Boundary terms in a cluster bound for the spinless model with two repulsions on the chain at n = 3/8

Spinless fermions move on an infinite one-dimensional lattice. The bonds are of two types:
  α: j–(j+1), with t = 1, V = 4
  β (farther pairs): j–(j+2), with t = 0, V = 2
Each site has four bonds.

  H = Σ_bonds [−t T_ij + V n_i n_j],

with T_ij = c†_i c_j + h.c. and n_i = c†_i c_i. There are n = 3/8 fermions per site, and e is the ground-state energy per site.

Take 9 consecutive sites, numbered 1 to 9. Which equalities between the means of equivalent operators raise its lower bound on e most, once the weights of H's own terms are optimized?

Bounds are rounded outwards (lower ones down, upper ones up). Gaps and percentages come from the printed numbers.

Averaging a ground state over the lattice's symmetries keeps its energy and gives equivalent terms equal means. So if a cluster operator h has the same total coefficient, for each type of term, as one cell of H − μ Σ n_i, then e − 0.375μ = ⟨h⟩, which is at least the lowest level λ of h over all sectors of particle number. Each bound has its own best μ, and a cluster's means refer to a mixture of the lowest states of h with the right density. The cluster has the bonds α 12 23 34 45 56 67 78 89, β 13 24 35 46 57 68 79. Equal weights give
  h = −0.125(T_12 + T_23 + T_34 + T_45 + T_56 + T_67 + T_78 + T_89) + 0.5(n_1 n_2 + n_2 n_3 + n_3 n_4 + n_4 n_5 + n_5 n_6 + n_6 n_7 + n_7 n_8 + n_8 n_9) + (2/7)(n_1 n_3 + n_2 n_4 + n_3 n_5 + n_4 n_6 + n_5 n_7 + n_6 n_8 + n_7 n_9) − μ[(1/9)(n_1 + n_2 + n_3 + n_4 + n_5 + n_6 + n_7 + n_8 + n_9)],
and e ≥ −0.31764 at μ ≈ 2.93. The largest sector has 126 states. Some of the means that should agree are (uncertified)
  T_12 0.825, T_23 0.290, T_34 0.394, T_45 0.567;
  n_1 n_3 0.104, n_2 n_4 0.068, n_3 n_5 0.033, n_4 n_6 0.119;
  n_1 0.620, n_2 0.341, n_3 0.170, n_4 0.357, n_5 0.400.
The optimized weights, at μ = 3.56, round to
  h = −0.1(T_12 + T_89)/2 − 0.12(T_23 + T_78)/2 − 0.4(T_34 + T_67)/2 − 0.38(T_45 + T_56)/2 + 0.25(n_1 n_2 + n_8 n_9)/2 + 1.09(n_2 n_3 + n_7 n_8)/2 + 0.99(n_3 n_4 + n_6 n_7)/2 + 1.67(n_4 n_5 + n_5 n_6)/2 + 0.41(n_1 n_3 + n_7 n_9)/2 + 0.55(n_2 n_4 + n_6 n_8)/2 + 0.54(n_3 n_5 + n_5 n_7)/2 + 0.5 n_4 n_6 − 0.24(n_1 + n_9)/2 − 0.6(n_2 + n_8)/2 − 0.89(n_3 + n_7)/2 − 1.21(n_4 + n_6)/2 − 0.62 n_5.
With 0, 1, 2, … fermions the lowest levels are about 0.00, −0.93, −1.43, −1.543, −1.541, −1.47, −1.21, −0.55, 0.60, 2.44. The proved minimum gives e ≥ −1.54317 + 3.56 × 0.375 = −0.20817. A separate certificate, not shown, has less rounded coefficients, and its own minimum over all particle numbers gives −0.20726.

Upper bounds come from trial states. Uncorrelated sites, filled at random, have energy 0.84375. A Hartree–Fock state in a tripled cell (densities that differ by up to 0.27 on equivalent sites) gives e ≤ −0.11939. Matrix-product states of bond dimension 16, 40 and 100 give e ≤ −0.18563, −0.18575 and −0.18576. A gap is the distance from a lower bound to −0.18576, relative to the energy 0.84375 + 0.18576 = 1.02951 gained over the uncorrelated sites.

If operators F and G are equivalent in the lattice, a multiple of F − G may be added to h, and the best one forces ⟨F⟩ = ⟨G⟩. Below, operators are averaged over the permutations generated by (1 9)(2 8)(3 7)(4 6). For the five types of operator whose means disagree most, among simple ones on up to three orbitals, imposing just the most violated relation gives
  T_28 − T_17, with mean 0.047: e ≥ −0.20696;
  T_14 − T_25, with mean 0.031: e ≥ −0.20690;
  n_5 T_24 − n_1 T_24, with mean 0.026: e ≥ −0.20640;
  n_4 T_28 − n_5 T_17, with mean 0.025: e ≥ −0.20684;
  n_3 T_29 − n_2 T_18, with mean 0.022: e ≥ −0.20689.
Each step below makes such trials and keeps the best, reoptimizing all coefficients.
step | F | G | ⟨F⟩, ⟨G⟩ before | both after | lower bound | its rise as a share of the starting gap
1 | n_5 T_24 | n_1 T_24 | 0.103, 0.077 | 0.095 | −0.20640 | 4.0%
2 | n_4 T_28 | n_5 T_17 | 0.060, 0.039 | 0.048 | −0.20612 | 1.3%
3 | n_2 T_39 | n_1 T_28 | 0.002, −0.012 | −0.005 | −0.20572 | 1.9%
4 | n_4 T_89 | n_3 T_78 | 0.183, 0.174 | 0.178 | −0.20544 | 1.3%
5 | T_24 | T_13 | 0.196, 0.173 | 0.187 | −0.20521 | 1.1%
6 | n_2 T_78 | n_1 T_67 | 0.266, 0.260 | 0.263 | −0.20508 | 0.6%
7 | n_1 T_35 | n_5 T_13 | 0.093, 0.088 | 0.091 | −0.20503 | 0.2%
8 | n_1 T_26 | n_3 T_48 | −0.032, −0.038 | −0.035 | −0.20497 | 0.3%
9 | T_16 | T_27 | −0.044, −0.051 | −0.049 | −0.20493 | 0.2%
10 | n_2 T_56 | n_4 T_78 | 0.184, 0.180 | 0.182 | −0.20488 | 0.2%
11 | n_5 T_26 | n_3 T_26 | −0.030, −0.034 | −0.032 | −0.20483 | 0.2%
12 | n_2 T_67 | n_1 T_56 | 0.182, 0.178 | 0.179 | −0.20478 | 0.2%
13 | n_4 T_18 | n_5 T_18 | 0.052, 0.047 | 0.049 | −0.20473 | 0.2%
14 | T_28 | T_17 | 0.090, 0.086 | 0.088 | −0.20471 | 0.1%
15 | T_37 | T_26 | −0.131, −0.134 | −0.133 | −0.20470 | 0.05%

At step 3 the largest mismatch, 0.018 between T_24 and T_13, would have gained 0.00018, against 0.00040 for the one kept.

Optimizing the weights of H's terms imposes 13 relations and gives −0.20726. Whole families add to that:
family | more relations | lower bound | share of that gap closed
+ n_k n_i n_j | 28 | −0.20537 | 8.8%
+ T_ij | 9 | −0.20617 | 5.1%
+ n_i n_j | 6 | −0.20684 | 2.0%
+ the families on up to two orbitals together | 15 | −0.20516 | 10%
+ the families on up to three orbitals together | 127 | −0.20356 | 17%
The single families' largest mismatches at the optimized weights are n_1 n_2 n_5 0.014 against n_1 n_4 n_5 0.011; T_28 0.127 against T_17 0.080; n_2 n_6 0.094 against n_3 n_7 0.089.
The last row includes 84 relations from families that were not tried alone. The last row took 37 s from a warm start, and the 15 chosen relations reach 69% of its gain over their starting point.

The gap 0.01780 of the best bound splits among the terms of H by the difference of their uncertified means:
term | coefficient per site | mean in the bound | in the best trial state | part of the gap
T_ij on α bonds | −1 | 0.5527 | 0.5389 | 0.0138
n_i n_j on α bonds | 4 | 0.0244 | 0.0262 | 0.0072
n_i n_j on β bonds | 2 | 0.1258 | 0.1242 | −0.0032

Result: −0.20356 ≤ e ≤ −0.18576, a gap of 1.7%. The lower bound comes from adding the families on up to three orbitals together, by a separate certificate that is not shown. The best mean-field energy found, −0.11939, is too high by 0.06637 to 0.08417.